Relaxation rate of a birth–death process with mate-limited reproduction

A count n = 0, 1, 2, … rises by one at rate b(n) = 4 + 4n²/(n + 1) (inflow + mate-limited reproduction) and falls by one at rate d(n) = 3n + 0.02n(n − 1)(n − 2) (decay + three-body loss). Bound the generator's gap Δ, with no cut-off on n.

Bounds are rounded outwards (lower ones down, upper ones up), and the constant B in Hardy's inequality is rounded up. Percentages come from the printed bounds.

For any observable f, the differences f(n+1) − f(n) decay under a tridiagonal matrix whose row n is −d(n), a(n) = b(n) + d(n+1), −b(n+1). Constants drop out, so its lowest level is Δ. A positive trial vector with successive ratios v(n) gives Chen's Barta-type bound Δ ≥ inf κ(n), κ = a(n) − d(n)/v(n−1) − b(n+1)v(n).
With v = 1, κ = (3n⁴ + 6n³ − 53n² − 156n + 100)/[50(n + 1)(n + 2)], and runs 1, −1/3, −41/75, −0.44, −11/75, 31/105, …. Its least value is at n = 2, and gives no bound.

From π(n+1)/π(n) = b(n)/d(n+1), the equilibrium π runs 0.061, 0.081, 0.081, 0.083, 0.086, 0.090, 0.091, 0.089, 0.082, 0.072, 0.059, 0.045, 0.032, 0.021, 0.013, 0.0073, 0.0038, …, with median 6. Hardy's inequality gives Δ ≥ 1/(4B), where B is the largest product of a tail's probability and the resistance Σ1/(πb) between it and the median. From the unrounded π, the largest on each side are 0.142 × 5.53 for n ≤ 1 and 0.256 × 1.22 for n ≥ 9. So Δ ≥ 1/(4 × 0.786) ≥ 0.318.

To force κ ≥ x, take p(n) = b(n+1)v(n) from the pivots p(n) = a(n) − x − b(n)d(n)/p(n−1). Long values of b, d and a are shown to five digits, but used unrounded:
n | b | d | a | p at x = 1.09, rounded down | at 1.1, up
0 | 4 | 0 | 7 | 5.91 | 5.9
1 | 6 | 3 | 12 | 7.864 | 7.85
2 | 28/3 | 6 | 1384/75 | 10.24 | 10.22
3 | 13 | 9.12 | 25.48 | 12.81 | 12.78
4 | 16.8 | 12.48 | 33 | 15.54 | 15.5
5 | 62/3 | 16.2 | 616/15 | 18.43 | 18.37
6 | 172/7 | 20.4 | 1742/35 | 21.48 | 21.39
7 | 28.5 | 25.2 | 59.22 | 24.69 | 24.55
8 | 292/9 | 30.72 | 69.524 | 28.06 | 27.83
9 | 36.4 | 37.08 | 80.8 | 31.6 | 31.21
10 | 444/11 | 44.4 | 5124/55 | 35.36 | 34.65
11 | 133/3 | 52.8 | 1601/15 | 39.44 | 38.08
12 | 628/13 | 62.4 | 121.63 | 44.1 | 41.37
13 | 366/7 | 73.32 | 137.97 | 49.94 | 44.2
14 | 844/15 | 85.68 | 2338/15 | 58.24 | 45.7
15 | 60.25 | 99.6 | 175.45 | 71.32 | 43.04
16 | 1092/17 | 115.2 | 16731/85 | – | 23.81
17 | 614/9 | 132.6 | 220.14 | – | −160.8
As p(15) ≥ b(16), continue with v = 1. Then κ(16 + j) − 1.09 ≥ (6j⁴ + 396j³ + 9577j² + 100001j + 377086)/[100(j + 17)(j + 18)] ≥ 0, so Δ ≥ 1.09. The pivot −160.8 shows that a finite block has a level at or below 1.1, so Δ ≤ 1.1.

The same two tests, with x optimized:
pivots kept | tail v | Δ ≥ | Δ ≤ | width over the best upper bound | seconds
3 | 1 | none | 3.36 | – | 0.1
7 | 1 | 0.142 | 1.61 | 134% | 0.1
10 | 1 | 0.839 | 1.26 | 38% | 0.1
13 | 1 | 1.066 | 1.132 | 6.0% | 0.1
16 | 1 | 1.0941 | 1.1009 | 0.62% | 0.1
20 | 1 | 1.09623 | 1.09638 | 0.014% | 0.1
23 | 1 | 1.09626 | 1.09627 | <0.001% | 0.1

So 1.09626 ≤ Δ ≤ 1.09627, a width of under 0.001% of the upper bound. Hardy reaches 29% of that bound. The test function n has ⟨b⟩/Var n ≈ 24.57/14.25, about 1.57 times that bound (uncertified).